Freezing one spin at a time: a lower bound for a seven-site cluster with 19 bonds in the Hubbard model

The seven sites have one orbital each, and the 19 bonds are 1–2–…–7, 1–3, 1–4, 1–6, 1–7, 2–4, 2–5, 2–6, 2–7, 3–5, 3–6, 3–7, 4–7 and 5–7. The Hamiltonian is H = −t Σ hᵢⱼ + U Σ nᵢ↑nᵢ↓, where hᵢⱼ = Σσ (c†ᵢσ cⱼσ + h.c.) hops along a bond. Here t = 1 and U = 1, so energies are in units of t.

We bound E₀, the lowest energy of this finite lattice model with six electrons, from below using only 7×7 matrices.

Bounds are rounded outwards (lower ones down, upper ones up, after a tiny safety margin that can shift even round values), unless marked “about”. Gaps and percentages come from the printed numbers.

The one-electron levels are −5.464, 0 (twice), 1 (twice), 1.464 and 2, so six free electrons close a shell below a gap of 1.000. Minimizing the one-body part and the interaction separately gives about −10.93. From above, the best determinant found gives −9.2969 and a Lanczos vector of spin 0 over 1225 determinants gives E₀ ≤ −9.3883, a correlation energy of 0.0914.

Every multiplet has a state with three electrons of each spin. Write H = H↑ + H↓, where H↑ has the up spins' one-body terms and half of the interaction. The down electrons don't move in H↑ (a Falicov–Kimball model), so its minimum is found by freezing them on three sites, raising those by 0.5, and filling the lowest three levels. H↓ has the same minimum. There are 35 patterns, in 5 symmetry classes, and all were bounded in interval arithmetic in <0.01 s. A bond is cut if just one of its ends holds a frozen electron.

frozen on | equivalent patterns | bonds cut | moving electrons there | energy ≥
{2, 3, 7} | 1 | 12 | 0.46 | −5.2232
{1, 2, 3} | 12 | 11 | 0.83 | −5.0179
{1, 2, 4} | 12 | 10 | 1.18 | −4.8137
{1, 2, 5} | 6 | 12 | 1.38 | −4.7644
{1, 4, 5} | 4 | 11 | 1.74 | −4.5599

With {2, 3, 7} frozen, the filled levels are −5.223 and 0 (twice), and the next is 1.500. No pattern cuts more than its 12 bonds. Before rounding, the filled levels add up to the table's first energy, so E₀ ≥ 2×(−5.2232) = −10.4464. That closes 31% of the distance from −10.93 to the upper bound and leaves 1158% of the correlation energy.

Nothing yet makes the frozen and the moving electrons share one density, as the two spins do at Sᶻ = 0 in any multiplet. Adding Σ wᵢ(nᵢ↑ − nᵢ↓) to H↑ and subtracting it from H↓ leaves H unchanged, and keeps the halves mirror images. A moving electron now pays wᵢ and a frozen one −wᵢ. The table gives mean densities per spin and site for the pattern above, each rounded on its own, and tuned values of w, with w₁ = 0.

equivalent sites | frozen | moving | trial state | w
1, 4, 5, 6 | 0 | 0.63 | 0.61 | 0
2, 3, 7 | 1 | 0.15 | 0.18 | −0.25

lowest patterns now | bonds cut | filled levels' sum ≥ | Σw over the pattern | energy ≥
{1, 2, 4} | 10 | −4.9457 | −0.25 | −4.6957
{1, 4, 5} | 11 | −4.6954 | 0 | −4.6954
{1, 2, 5} | 12 | −4.8932 | −0.25 | −4.6432
{1, 2, 3} | 11 | −5.1429 | −0.5 | −4.6429
{2, 3, 7} | 12 | −5.3414 | −0.75 | −4.5914

So E₀ ≥ 2×(−4.6957) = −9.3914, and the gap shrinks by 99.7%, to 3.4% of the correlation energy. For other U and electron numbers N the same steps give:

U | N | a lowest pattern at w = 0 | bonds cut | E₀ ≥ | with tuned w | E₀ ≤ (determinant)
−4 | 6 | {1, 4, 5} | 11 | −19.325 | −18.814 | −17.886
0.5 | 6 | {2, 3, 7} | 12 | −10.683 | −10.132 | −10.108
2 | 6 | {2, 3, 7} | 12 | −10.001 | −8.477 | −7.693
4 | 6 | {2, 3, 7} | 12 | −9.212 | −7.812 | −6.475
8 | 6 | {2, 3, 7} | 12 | −8.001 | −6.798 | −4.986
16 | 6 | {2, 3, 7} | 12 | −6.584 | −5.611 | −3.673
1 | 2 | {1} | 5 | −10.812 | −10.793 | −10.782
1 | 4 | {1, 5} | 10 | −10.691 | −10.673 | −10.543
1 | 8 | {1, 2, 3, 4} | 10 | −7.200 | −7.080 | −6.958
1 | 10 | {1, 2, 4, 5, 6} | 10 | −3.706 | −3.407 | −3.285
1 | 12 | {1, 2, 3, 4, 5, 6} | 6 | 0.999 | 1.192 | 1.251